Local-energy lower bounds in the ³Pᵉ sector of (μ⁻, μ⁻, ⁷Li)

Particles 1 and 2 are muons of mass 1, and 3 is a ⁷Li nucleus of mass 61.84, idealized as nonrelativistic point charges in continuous space. With ħ, e and the muon's mass set to 1,
H = p₁²/2 + p₂²/2 + p₃²/123.68 − 3/r₁ − 3/r₂ + 1/r₁₂,
where r₁ and r₂ are measured from particle 3 and p₃ = −p₁ − p₂.
The ³Pᵉ sector has L = 1, even parity and antisymmetry in the positions of 1 and 2. It has no s orbitals, so its continuum starts at E∞ = −1.10709739…, the 2p energy of (μ⁻, ⁷Li), whose reduced mass is about 0.9841. Bound the bottom E₁ of its spectrum from below without knowing any higher level, with gaps relative to the binding energy B = E∞ − E₁.

Bounds and the final range are rounded outwards (lower ends down, upper ends up). Gaps come from the printed numbers.

Barta's inequality. Every function of the sector with L_z = 1 is A times a function of r₁, r₂, r₁₂, with wⱼ = xⱼ + iyⱼ and A = w₁z₂ − z₁w₂. Take φ = N exp(−S) with N = A, which needn't be normalizable. Writing ψ = φf gives ⟨H⟩ = ∫ |φ|² Σᵢ|∇ᵢf|²/(2mᵢ) + ⟨Hφ/φ⟩, so E₁ is at least the infimum of the local energy Hφ/φ = V + Σᵢ(ΔᵢS − |∇ᵢS|² + 2∇ᵢS·∇ᵢN/N)/(2mᵢ), as the kinetic energy annihilates N. The poles of the potential V cancel if S's slope in each distance is exactly that pair's reduced mass times its attraction, divided by 1 plus the order of N's zero where that pair meets, here (1546/1571) × 3/2 and −0.5 × 1/2. That gives S₀ ≈ 1.47613r₁ + 1.47613r₂ − 0.25r₁₂ and, with θᵢ the angle at particle i,
Hφ/φ ≈ −2.277 + 0.369 cos θ₁ + 0.369 cos θ₂ − 0.035 cos θ₃.
This is least on a straight line, since a stationary triangle would need all three cosines' coefficients to share a strict sign. With particle 1, 2 or 3 in the middle it is −2.312, −2.312 or −1.504, so E₁ ≥ −2.312. Dropping the repulsion and p₃² gives −2.25, which is better. From above, 145 Hylleraas terms give E₁ ≤ −1.766860, which sets the scale B ≈ 0.6598.

Cubic corrections. Take S = S₀ + P/(ℓ² + r₁² + r₂²) with ℓ = 3, where the cubic P leaves those slopes unchanged wherever two particles meet. Hφ/φ is concave in P, so the best P solves a convex problem. Its terms were dropped one at a time, always the one least missed on a sample of triangles. The table admits them in the reverse order, and gives the best bound so far:
term added | E₁ ≥ | gap/B
r₁₂² | −2.312 | 0.83
(r₁³ + r₂³) | −2.075 | 0.47
(r₁ + r₂)(r₁r₂ − r₁₂²) | −1.979 | 0.32
r₁₂³ | −1.978 | 0.32
[r₁r₂(r₁ + r₂ − r₁₂) + r₁₂(r₁² + r₂²)/2] | −1.889 | 0.19
(r₁² + r₂²) | −1.869 | 0.15
With all the terms, ℓ = 0.5 gives −1.901, ℓ = 1 gives −1.886, ℓ = 7 gives −1.892 and ℓ = 20 gives −2.027.

Certificates. Clearing denominators turns Hφ/φ − E into a polynomial of degree 11, and its Bernstein coefficients are checked to be nonnegative on boxes of size and shape that cover all triangles, however large. With P's coefficients rounded, which can cost a little,
P = 0.57r₁₂² − 0.4(r₁³ + r₂³) proves E₁ ≥ −2.077;
P = 0.44r₁₂² − 0.19(r₁³ + r₂³) − 0.052(r₁ + r₂)(r₁r₂ − r₁₂²) proves E₁ ≥ −1.983;
P = 0.38(r₁² + r₂²) + 0.282r₁₂² − 0.369(r₁³ + r₂³) − 0.125r₁₂³ − 0.196(r₁ + r₂)(r₁r₂ − r₁₂²) + 0.237[r₁r₂(r₁ + r₂ − r₁₂) + r₁₂(r₁² + r₂²)/2] proves E₁ ≥ −1.87. On a few triangles, the local energy of S₀ compares as follows with that for the last P, whose three parts use the unrounded slopes:
r₁, r₂, r₁₂ | Hφ/φ for S₀ | S's three slopes | V | terms linear in S | quadratic term | Hφ/φ
1, 2, 2 | −1.87 | 1.48, 1.34, −0.100 | −4.00 | 4.10 | −1.89 | −1.79
1, 5, 4 | −2.31 | 1.51, 1.11, −0.0340 | −3.35 | 3.47 | −1.82 | −1.70
2, 3, 4 | −1.69 | 1.43, 1.27, −0.0584 | −2.250 | 2.153 | −1.736 | −1.833
3, 4, 5 | −1.76 | 1.38, 1.22, −0.0358 | −1.550 | 1.436 | −1.663 | −1.777
4, 5, 1 | −2.31 | 1.38, 1.23, −0.173 | −0.35 | 0.51 | −1.82 | −1.66
6, 8, 10 | −1.76 | 1.37, 1.18, −0.0345 | −0.78 | 0.70 | −1.60 | −1.68

What holds the cubic bound down at ℓ = 3. The dual optimum (uncertified) is a distribution over the triangles where Hφ/φ is least, here with r₁ ≤ r₂. Each row merges nearby triangles and shows the heaviest:
weight | r₁, r₂, r₁₂
66% | 2.10, 2.10, 3.47
21% | 0.53, 1.43, 0.90 (flat)
13% | infinitely large, as 0.08 : 1.00 : 0.92 (flat)
< 1% | all others

Higher degrees. Take S = S₀ + P/(ℓ² + r₁² + r₂²)ⁿ, with P of degree 2n + 1 and ℓ from a coarse scan:
n | coefficients | ℓ | E₁ ≥ | gap/B | seconds
1 | 6 | 3 | −1.869 | 0.15 | 1
2 | 23 | 2 | −1.7808 | 0.021 | 5
3 | 55 | 2 | −1.76898 | 0.0032 | 20
4 | 106 | 2 | −1.767197 | 5.1e-4 | 100
So −1.767197 ≤ E₁ ≤ −1.766860. The binding energy lies between 0.659762 and 0.660100.